The curvature of the energy in N for the spin-1/2 XXZ model on an open chain of four sites

The bonds ⟨ij⟩ are 1–2, 2–3, 3–4. H = Σ J [SᵢˣSⱼˣ + SᵢʸSⱼʸ + Δ SᵢᶻSⱼᶻ], in the sector whose total Sᶻ is N below its maximum. With E(N) the lowest eigenvalue, is G = E(N + 1) + E(N − 1) − 2E(N) positive?
  (a) N = 2; J = 4; Δ = 1/2
  (b) N = 2; J = 4; Δ = 3

Bounds are rounded outwards (lower ones down, upper ones up). Percentages come from the rounded numbers as printed.

(a) Take N = 1. Turn sites 1 and 3 by π about z, which reverses the sign of the transverse terms (Marshall). No off-diagonal element is positive, so by Perron–Frobenius some ground state is nonnegative and has every symmetry. Up to the site permutation (1 4)(2 3), the amplitudes (with their weights) are ψ₁ on ↓↑↑↑ (2), ψ₂ on ↑↓↑↑ (2). The weight w counts the configurations that share an amplitude. H is symmetric for the squared norm Σ wψ², and ⟨H⟩ = Σ wψ(Hψ)/Σ wψ². On the amplitudes, H acts as
  (Hψ)₁ = (1/2)ψ₁ − 2ψ₂
  (Hψ)₂ = −2ψ₁ − (5/2)ψ₂
For any positive ψ, the lowest level is a weighted average of the entry-by-entry ratios Hψ/ψ, as the overlap of ψ with that nonnegative ground state shows. So the least ratio is a lower bound (Barta), while ⟨H⟩ is an upper bound. ψ = (1, 2) gives Hψ = (−7/2, −7), and the ratios are all equal, so E(1) = −7/2.

Take N = 2. The amplitudes (with their weights) are ψ₁ on ↓↓↑↑ (2), ψ₂ on ↓↑↓↑ (2), ψ₃ on ↓↑↑↓ (1), ψ₄ on ↑↓↓↑ (1). Now
  (Hψ)₁ = (1/2)ψ₁ − 2ψ₂
  (Hψ)₂ = −2ψ₁ − (3/2)ψ₂ − 2ψ₃ − 2ψ₄
  (Hψ)₃ = −4ψ₂ − (1/2)ψ₃
  (Hψ)₄ = −4ψ₂ − (1/2)ψ₄
ψ = (11, 32, 26, 26) gives Hψ = (−117/2, −174, −141, −141), with ratios of about −5.32, −5.44, −5.42, −5.42. The least gives E(2) ≥ −87/16 = −5.4375, and ⟨H⟩ = (−1287 − 11136 − 3666 − 3666)/(242 + 2048 + 676 + 676) = −6585/1214 ≤ −5.4242.

Take N = 3. The amplitudes (with their weights) are ψ₁ on ↓↓↓↑ (2), ψ₂ on ↓↓↑↓ (2). Now
  (Hψ)₁ = (1/2)ψ₁ − 2ψ₂
  (Hψ)₂ = −2ψ₁ − (5/2)ψ₂
ψ = (1, 2) gives Hψ = (−7/2, −7), and the ratios are all equal, so E(3) = −7/2.

Hence G ≥ −3.5 − 3.5 − 2·(−5.4242) = 3.8484 and G ≤ −3.5 − 3.5 − 2·(−5.4375) = 3.875, a range of 0.69% of the uncertified numerical value 3.849. So G > 0, and at any chemical potential μ strictly between −1.9242 and 1.9242, E − μN is lower at N = 2 than at 1 or 3.

(b) Take N = 1. Up to the site permutation (1 4)(2 3), the amplitudes (with their weights) are ψ₁ on ↓↑↑↑ (2), ψ₂ on ↑↓↑↑ (2). Now
  (Hψ)₁ = 3ψ₁ − 2ψ₂
  (Hψ)₂ = −2ψ₁ − 5ψ₂
ψ = (9, 38) gives Hψ = (−49, −208), with ratios of about −5.44, −5.47. The least gives E(1) ≥ −104/19 ≥ −5.4737, and ⟨H⟩ = (−882 − 15808)/(162 + 2888) = −1669/305 ≤ −5.4721.

Take N = 2. The amplitudes (with their weights) are ψ₁ on ↓↓↑↑ (2), ψ₂ on ↓↑↓↑ (2), ψ₃ on ↓↑↑↓ (1), ψ₄ on ↑↓↓↑ (1). Now
  (Hψ)₁ = 3ψ₁ − 2ψ₂
  (Hψ)₂ = −2ψ₁ − 9ψ₂ − 2ψ₃ − 2ψ₄
  (Hψ)₃ = −4ψ₂ − 3ψ₃
  (Hψ)₄ = −4ψ₂ − 3ψ₄
ψ = (5, 35, 17, 17) gives Hψ = (−55, −393, −191, −191), with ratios of about −11, −11.23, −11.24, −11.24. The least gives E(2) ≥ −191/17 ≥ −11.2353, and ⟨H⟩ = (−550 − 27510 − 3247 − 3247)/(50 + 2450 + 289 + 289) = −5759/513 ≤ −11.2261.

Take N = 3. The amplitudes (with their weights) are ψ₁ on ↓↓↓↑ (2), ψ₂ on ↓↓↑↓ (2). Now
  (Hψ)₁ = 3ψ₁ − 2ψ₂
  (Hψ)₂ = −2ψ₁ − 5ψ₂
ψ = (9, 38) gives Hψ = (−49, −208), with ratios of about −5.44, −5.47. The least gives E(3) ≥ −104/19 ≥ −5.4737, and ⟨H⟩ = (−882 − 15808)/(162 + 2888) = −1669/305 ≤ −5.4721.

Hence G ≥ −5.4737 − 5.4737 − 2·(−11.2261) = 11.5048 and G ≤ −5.4721 − 5.4721 − 2·(−11.2353) = 11.5264, a range of 0.19% of the numerical value 11.508. So G > 0, and at any chemical potential μ strictly between −5.7524 and 5.7524, E − μN is lower at N = 2 than at 1 or 3.